Casimir inequalities for a spin-½ Heisenberg strip with three sites, two triangles and two squares per cell

Each cell n ∈ ℤ has spins aₙ, bₙ and cₙ of length ½ (ħ = 1), and

H = Σₙ [aₙ·bₙ + aₙ·aₙ₊₁ + bₙ·bₙ₊₁ + aₙ·bₙ₊₁ + bₙ·cₙ₊₁ + cₙ·aₙ₊₂ + cₙ·cₙ₊₁].

Bound the ground-state energy per cell, e, in exact rationals by adding angular momenta.

Bounds and percentage ranges are rounded outwards (lower ends down, upper ends up), but a fraction's decimal after ≈ is rounded to the nearest. The gap and percentages come from the printed bounds.

Averaged over n, let x = ⟨aₙ·bₙ⟩, y = ⟨aₙ·aₙ₊₁ + bₙ·bₙ₊₁⟩/2, z = ⟨aₙ·bₙ₊₁⟩, u = ⟨bₙ·cₙ₊₁ + cₙ·aₙ₊₂⟩/2 and v = ⟨cₙ·cₙ₊₁⟩, so that e = x + 2y + z + 2u + v. A block here is two groups of spins, with one coupling inside each and one between them. The pairs in a group of total length A add up to [A(A + 1) − Σs(s + 1)]/2, and groups of lengths A ≥ B have a scalar product in [−B(A + 1), AB]. A block's lowest level, averaged over its images under the lattice's symmetries, is a linear inequality on the means, and a linear program combines these.

Single bonds give x ≥ −3/4, y ≥ −3/4, z ≥ −3/4, u ≥ −3/4 and v ≥ −3/4, so e ≥ −3/4 − 3/2 − 3/4 − 3/2 − 3/4 = −21/4 = −5.25.

Blocks of three spins:
- (a₁ + b₁ + b₂)² ≥ 3/4 (spin ½ or more) puts its three pairs' sum at or above (3/4 − 3×3/4)/2, so x + y + z ≥ −3/4 (the last optimum had −9/4).
- a₂·(a₁ + a₃) ≥ −½×(1 + 1), so y ≥ −1/2 (was −3/4).
- c₂·(b₁ + a₄) ≥ −½×(1 + 1), so u ≥ −1/2 (was −3/4).
- c₂·(c₁ + c₃) ≥ −½×(1 + 1), so v ≥ −1/2 (was −3/4).
Then e = (x + y + z) + y + 2u + v ≥ −3/4 − 1/2 − 1 − 1/2 = −11/4 = −2.75. An optimal point is x = 1/4, y = −1/2, z = −1/2, u = −1/2, v = −1/2.

Blocks of four spins:
- b₂·(b₁ + b₃ + c₃) ≥ −½×(3/2 + 1), so 2y + u ≥ −5/4 (was −3/2).
- c₂·(b₁ + c₁ + c₃) ≥ −½×(3/2 + 1), so u + 2v ≥ −5/4 (was −3/2).
- c₂·(b₁ + c₁ + a₄) ≥ −½×(3/2 + 1), so 2u + v ≥ −5/4 (was −3/2).
Then e = (x + y + z) + (1/2)(2y + u) + (1/6)(u + 2v) + (2/3)(2u + v) ≥ −3/4 − 5/8 − 5/24 − 5/6 = −29/12 ≈ −2.4167. An optimal point is x = 1/12, y = −5/12, z = −5/12, u = −5/12, v = −5/12.

Blocks of five spins:
- c₂·(b₁ + c₁ + c₃ + a₄) ≥ −½×(2 + 1), so u + v ≥ −3/4 (was −5/6).
Then e = (x + y + z) + (1/2)(2y + u) + (1/2)(u + v) + (1/2)(2u + v) ≥ −3/4 − 5/8 − 3/8 − 5/8 = −19/8 = −2.375. An optimal point is x = −1/8, y = −3/8, z = −1/4, u = −1/2, v = −1/4. Such blocks of six gain nothing in x, y, z, u and v alone.

Bring in the uncoupled p = ⟨bₙ·aₙ₊₁⟩, q = ⟨aₙ·aₙ₊₂ + bₙ·bₙ₊₂⟩/2 and r = ⟨aₙ·bₙ₊₂⟩, which must cancel in the end:
- With a₁ + b₁ + a₂ + b₃ of length 0, 1 or 2, 4 b₂·(a₁ + b₁ + a₂ + b₃) + a₁·b₁ + a₁·a₂ + a₁·b₃ + b₁·a₂ + b₁·b₃ + a₂·b₃ is at least 0 − 3/2 = −3/2, −4 − 1/2 = −9/2 or −6 + 3/2 = −9/2, so 5x + 9y + 5z + p + q + r ≥ −9/2.
- With a₁ + b₁ of length 0 or 1, −2 b₃·(a₁ + b₁) + a₁·b₁ is at least 0 − 3/4 = −3/4 or −1 + 1/4 = −3/4, so x − 2q − 2r ≥ −3/4.
- With a₁ + b₂ of length 0 or 1, −2 a₃·(a₁ + b₂) + a₁·b₂ is at least 0 − 3/4 = −3/4 or −1 + 1/4 = −3/4, so z − 2p − 2q ≥ −3/4.
- b₁·a₂ ≤ ½×½, so p ≤ 1/4.
- a₁·b₃ ≤ ½×½, so r ≤ 1/4.
Then e = (4/21)(5x + 9y + 5z + p + q + r) + (1/21)(x − 2q − 2r) + (1/7)(2y + u) + (1/21)(z − 2p − 2q) + (1/7)(u + v) + (6/7)(2u + v) − (2/21)p − (2/21)r ≥ −6/7 − 1/28 − 5/28 − 1/28 − 3/28 − 15/14 − 1/42 − 1/42 = −7/3 ≈ −2.3333. An optimal point is x = −1/6, y = −3/8, z = −1/6, u = −1/2, v = −1/4, p = 1/4, q = 1/24, r = 1/4.

All two-group blocks of up to six among nine consecutive spins (ordered a₁, b₁, c₁, a₂, …), with 16 unknowns, give e ≥ −2.1059 from 16 inequalities, a separate certificate that is not printed. The uncoupled p, q and r were picked with hindsight, by trying subsets of the means in this program's certificate.

From above, take products of blocks in which two groups at full length are coupled to their least total spin. The projection theorem gives the moments, and a bond between blocks has their product. Periods of 1, 2 and 3 cells were searched.
- Single spins, repeated every two cells: point a₁, b₂, c₂ up and b₁, c₁, a₂ down. Then x = −1/4, y = −1/4, z = 1/4, u = −1/4 and v = −1/4, so e ≤ −5/4 = −1.25.
- Pairs: nothing lower was found.
- Up to four spins, repeated every two cells: couple a₁ with a₂ to a singlet, so that ⟨a₁·a₂⟩ = −3/4; couple b₁ + c₃ (spin 1) with b₂ + c₂ (spin 1) to a singlet, so that, for example, ⟨b₁·b₂⟩ = −1/2. Then x = 0, y = (−3/4 + 2×0 − 1/2)/4 = −5/16, z = 0, u = (−2×1/2 + 2×0)/4 = −1/4 and v = (0 − 1/2)/2 = −1/4, so e ≤ −11/8 = −1.375.

Numerically, locally translation-invariant density matrices on 11 spins certify e ≥ −1.965 (1 s for the best cluster tried), and a matrix-product state of bond dimension 32 certifies e ≤ −1.869 (2 s). The gap between the rational bounds −2.1059 (from all two-group blocks) and −11/8 is 0.731, about 39% of |e| ≈ 1.869. By the numerical bounds, the rational lower bound's own error is 19 to 33% of that gap.

The matrix-product state has x = −0.209, y = −0.348, z = 0.076, u = −0.362, v = −0.315, p = 0.179, q = 0.150 and r = −0.029 (uncertified). Its excess over −7/3 is the sum of each inequality's slack times its multiplier:

inequality | slack | multiplier | product
5x + 9y + 5z + p + q + r ≥ −9/2 | 1.003 | 4/21 | 0.191
x − 2q − 2r ≥ −3/4 | 0.299 | 1/21 | 0.014
2y + u ≥ −5/4 | 0.192 | 1/7 | 0.027
z − 2p − 2q ≥ −3/4 | 0.168 | 1/21 | 0.008
u + v ≥ −3/4 | 0.073 | 1/7 | 0.010
2u + v ≥ −5/4 | 0.211 | 6/7 | 0.181
p ≤ 1/4 | 0.071 | 2/21 | 0.007
r ≤ 1/4 | 0.279 | 2/21 | 0.027

These products, from the rounded means, add up to 0.465.

With coupling J on the v bonds, e = x + 2y + z + 2u + Jv. Leaving out the uncoupled pairs, the inequalities above give:

J | optimal x, y, z, u, v | e ≥
0 to 3/2 | −1/8, −3/8, −1/4, −1/2, −1/4 | −17/8 − (1/4)J
3/2 to 4 | 0, −1/2, −1/4, −1/4, −1/2 | −7/4 − (1/2)J